Model of an ion on its third red and first blue sidebands with a Kerr term: fourth level of a sector

A doublet (σz = ±1, σ₊ = σ₋† = |↑⟩⟨↓|) couples to an untruncated oscillator a. In units of a's quantum,
H = a†a + 2.5σz + 0.05a†²a² + 0.05(a³σ₊ + a†³σ₋) + 0.6(a†σ₊ + aσ₋).
Enclose the fourth-lowest eigenvalue E among the states that H connects to |0,↓⟩ (no quanta).

Bounds are rounded outwards (lower ones down, upper ones up). Gaps and percentage errors come from the printed numbers.

a³σ₊ annihilates |0,↓⟩, and a†σ₊ and a†³σ₋ alternately generate |0,↓⟩, |1,↑⟩, |4,↓⟩, |5,↑⟩, |8,↓⟩, …. In this chain d(n) = ⟨n|H|n⟩ and β(n) = ⟨n−1|H|n⟩², counting sites from 0.
|4j,↓⟩: d(2j) = 4j − 2.5 + 0.05(4j)(4j−1) = 0.8j² + 3.8j − 2.5, β(2j) = 0.0025(4j)(4j−1)(4j−2).
|4j+1,↑⟩: d(2j+1) = (4j+1) + 2.5 + 0.05(4j+1)(4j) = 0.8j² + 4.2j + 3.5, β(2j+1) = 0.36(4j+1).
Thus d = −2.5, 3.5, 2.1, 8.5, 8.3, 15.1, 16.1, 23.3, … and β = 0, 0.36, 0.06, 1.8, 0.84, 3.24, 3.3, 4.68, ….

For any weight q > 0, a link can lower the energy by at most qψ(n)² + (β/q)ψ(n−1)², by a completed square. So H ≥ diag R, with R(n) = d(n) − q(n) − β(n+1)/q(n+1) and q(0) = 0. For the tail, q(2j) = 0.05(4j)(4j−1) and q(2j+1) = 0.8(4j+1) give
R(2j) = 0.8j² + 3.8j − 2.5 − 0.05(4j)(4j−1) − 0.45 = 4j − 2.95,
R(2j+1) = 0.8j² + 4.2j + 3.5 − 0.8(4j+1) − 0.05(4j+2) = 0.8j² + 0.8j + 2.6.
Beyond site 7, R(n) ≥ R(8) = 13.05 ≥ x = 7.313, so there the pivots of H − x, eliminated inwards by p(n) = d(n) − x − β(n+1)/p(n+1), are at least q(n). From q(8) = 12, rounding down:
p(7): 15.987 − 8.4/12 → 15.287
p(6): 8.787 − 4.68/15.287 → 8.48
p(5): 7.787 − 3.3/8.48 → 7.397
p(4): 0.987 − 3.24/7.397 → 0.548
p(3): 1.187 − 0.84/0.548 → −0.346
p(2): −5.213 + 1.8/0.346 → −0.011
p(1): −3.813 + 0.06/0.011 → 1.641
p(0): −9.813 − 0.36/1.641 → −10.033
With three negative pivots, Sylvester's law of inertia allows at most three levels below x, so E ≥ 7.313.

Cutting the chain after site 7 can only raise each level (Ritz). At x = 7.315, rounding up:
p(7): 15.985 → 15.985
p(6): 8.785 − 4.68/15.985 → 8.493
p(5): 7.785 − 3.3/8.493 → 7.397
p(4): 0.985 − 3.24/7.397 → 0.547
p(3): 1.185 − 0.84/0.547 → −0.35
p(2): −5.215 + 1.8/0.35 → −0.072
p(1): −3.815 + 0.06/0.072 → −2.981
p(0): −9.815 + 0.36/2.981 → −9.694
Four are negative, so E < 7.315.

Likewise, with more digits and enough sites to converge, for levels 1 to 5:
level | uncoupled | lower | upper
1 | −2.5 | −2.5596 | −2.5595
2 | 2.1 | 1.7926 | 1.7927
3 | 3.5 | 3.5911 | 3.5912
4 | 8.3 | 7.3138 | 7.3139
5 | 8.5 | 9.2795 | 9.2796
Levels 2 and 3 stay at least 1.79 apart.

Levels 3 to 5 have the mean spacing D ≈ 2.84. Each row is a separate certificate, whose pivots keep more digits than the worked ones.
last site kept | lower (pivots) | upper (chain cut there) | gap/D | time
3 | 5.05 (tail) | 8.78 | 1.3 | 4 ms
4 | 7.30 | 7.62 | 0.11 | 4 ms
5 | 7.309 | 7.330 | 0.0074 | 6 ms
6 | 7.31356 | 7.31440 | 3.0e-4 | 5 ms
8 | 7.31385067 | 7.31385111 | 1.5e-7 | 4 ms
9 | 7.3138508698 | 7.3138508781 | 2.9e-9 | 4 ms
(tail): set by the least R further out.

The uncertified eigenvector's largest weights are 69.3% on |8,↓⟩, 24.8% on |5,↑⟩ and 4.1% on |9,↑⟩, with ⟨a†a⟩ ≈ 7.24 and ⟨σz⟩ ≈ −0.422. Second-order perturbation theory about site 4 gives 8.3 − 0.84/0.2 − 3.24/6.8 ≈ 3.624, which is too low by 130% of D.